A sum of squares for two coupled anharmonic coordinates

A particle in two dimensions has H = −∇² + V with V = 9x²y² + 9y⁴ + x² + y² (ħ²/2m = 1). E₀ is its lowest energy. Enclose E₀ between a sum of squares and a Gaussian.

For any real vector field W, H = ΣAᵢ†Aᵢ + U with Aᵢ = ∂ᵢ + Wᵢ and U = V + div W − |W|². So E₀ ≥ min U.

W = (x, y) has div W = 2 and |W|² = x² + y², so
  U = 9x²y² + 9y⁴ + 2
and E₀ ≥ 2.

W = (x, 2y) has div W = 3 and |W|² = x² + 4y², so
  U = 9x²y² + 9y⁴ − 3y² + 3
    = 9(y² − 1/6)² + 9x²y² + 11/4
and E₀ ≥ 11/4 = 2.75.

Upper bound. Let ψ² be Gaussian with variances (α, β) and mean 0, so that its kinetic energy is 1/(4α) + 1/(4β). Here ⟨V⟩ = 9αβ + 27β² + α + β. With α = 1/3 and β = 1/6, E₀ ≤ (3/4 + 3/2) + (1/2 + 3/4 + 1/3 + 1/6) = 4.

So 2.75 ≤ E₀ ≤ 4.00, a gap of 32% of the zero-point energy. Numerically (uncertified) E₀ ≈ 3.903. On the same scale the lower bounds 2.00 and 2.75 miss it by 49% and 30%, and the upper by 2.5%.